Li²⁺ in a spherical cavity with a screening cloud and a Robin wall: local-energy bounds

In atomic units, H = −½∇² − 3/r + 1.125 − (3/128)r² acts in the 3D continuum region r < 4, with ∂ψ/∂r = 0.25ψ at r = 4. The terms after the first two are the potential of a uniform cloud of charge −3 that fills the ball. Bound E, the lowest level with ℓ = 3, from both sides. Levels are counted within that sector.

Bounds are rounded outwards (lower ones down, upper ones up). Gaps come from the printed numbers.

Put r = 4x and write the radial function as r³ f(x). On 0 < x < 1,
  Hf = [−x f″ − 8f′ − (24 − 36x + 12x³)f]/(32x).
The boundary condition is f′(1) = −2f(1). If f > 0 inside, E lies between the extremes of the local energy e = Hf/f (Barta). For e to stay finite, f needs f′(0) = −3f(0) (the cusp).

For f = a₀ + a₁x + a₂x² that means 3a₀ + a₁ = 0 and 2a₀ + 3a₁ + 4a₂ = 0, so f = 4 − 12x + 7x². It has a zero between 0 and 1/2, since f(1/2) = −1/4, and gives no bound.

Degree 4 allows:
  f = 8 − 24x + 36x² − 26x³ + 7x⁴,
  f′ = −24 + 72x − 78x² + 28x³,
  f″ = 72 − 156x + 84x²,
  32x·Hf = 216x − 948x² + 1516x³ − 816x⁴ − 180x⁵ + 312x⁶ − 84x⁷,
  e = (54 − 237x + 379x² − 204x³ − 45x⁴ + 78x⁵ − 21x⁶)/(64 − 192x + 288x² − 208x³ + 56x⁴).
Expand both polynomials in x^j(1 − x)^(6 − j):
j | numerator | denominator | ratio
0 | 54 | 64 | 0.844
1 | 87 | 192 | 0.453
2 | 4 | 288 | 0.014
3 | 22 | 304 | 0.072
4 | 57 | 200 | 0.285
5 | 31 | 64 | 0.484
6 | 4 | 8 | 0.500
The denominators are positive, so f has no other zero and e is a weighted mean of the ratios. Rows 2 and 0, rounded outwards, prove 0.013 ≤ E ≤ 0.844. Subdivision sharpens that to 0.223 ≤ E ≤ 0.844, with e least near x = 0.55.

Degree 7 does better:
  f = 29 − 87x + 152x² − 184x³ + 160x⁴ − 97x⁵ + 36x⁶ − 6x⁷,
  f′ = −87 + 304x − 552x² + 640x³ − 485x⁴ + 216x⁵ − 42x⁶,
  f″ = 304 − 1104x + 1920x² − 1940x³ + 1080x⁴ − 252x⁵,
  32x·Hf = 396x − 1260x² + 2500x³ − 3600x⁴ + 3456x⁵ − 1560x⁶ − 480x⁷ + 948x⁸ − 432x⁹ + 72x¹⁰,
  e = (99 − 315x + 625x² − 900x³ + 864x⁴ − 390x⁵ − 120x⁶ + 237x⁷ − 108x⁸ + 18x⁹)/(232 − 696x + 1216x² − 1472x³ + 1280x⁴ − 776x⁵ + 288x⁶ − 48x⁷).
Expand both polynomials in x^j(1 − x)^(9 − j):
j | numerator | denominator | ratio
0 | 99 | 232 | 0.4267
1 | 576 | 1392 | 0.4138
2 | 1669 | 4000 | 0.4173
3 | 2971 | 7040 | 0.4220
4 | 3423 | 8240 | 0.4154
5 | 2729 | 6616 | 0.4125
6 | 1511 | 3616 | 0.4179
7 | 546 | 1280 | 0.4266
8 | 112 | 264 | 0.4242
9 | 10 | 24 | 0.4167
Rows 5 and 0, rounded outwards, prove 0.4124 ≤ E ≤ 0.4268. Subdivision sharpens that to 0.4166 ≤ E ≤ 0.4268, with e least at x = 1.

The next level in the sector is Δ ≈ 1.47 higher. Polynomials fitted to flatten e about a numerical solution's energy, checked exactly, give:
degree | lower | upper | gap/Δ | seconds
4 | 0.21 | 0.64 | 0.29 | 0.007
6 | 0.414 | 0.427 | 0.0088 | 0.01
8 | 0.42012 | 0.42023 | 7.5e-5 | 0.02
10 | 0.4201758 | 0.4201780 | 1.5e-6 | 0.02
13 | 0.4201768964 | 0.4201769012 | 3.3e-9 | 0.03

At E ≈ 0.4202 the eigenfunction's series begins 1 − 3x + 5.25x² − 6.46x³ + 5.94x⁴ − 4.20x⁵, and f/29 begins 1 − 3x + 5.24x² − 6.34x³ + 5.52x⁴ − 3.34x⁵. The printed f of degree 7 has ⟨r⟩ ≈ 3.434, against 3.434 for the eigenfunction (both uncertified). Its bounds are 0.0069 Δ apart, while its mean energy is only 3.0e-7 Δ above E (from unrounded values).

The sector's lowest level of H + g/r is concave in g, with slope ⟨1/r⟩. Local-energy bounds put it above 0.450005 at g = 0.1, above 0.390308 at g = −0.1 and below 0.420177 at g = 0. The two chords give 0.29828 ≤ ⟨1/r⟩ ≤ 0.29869.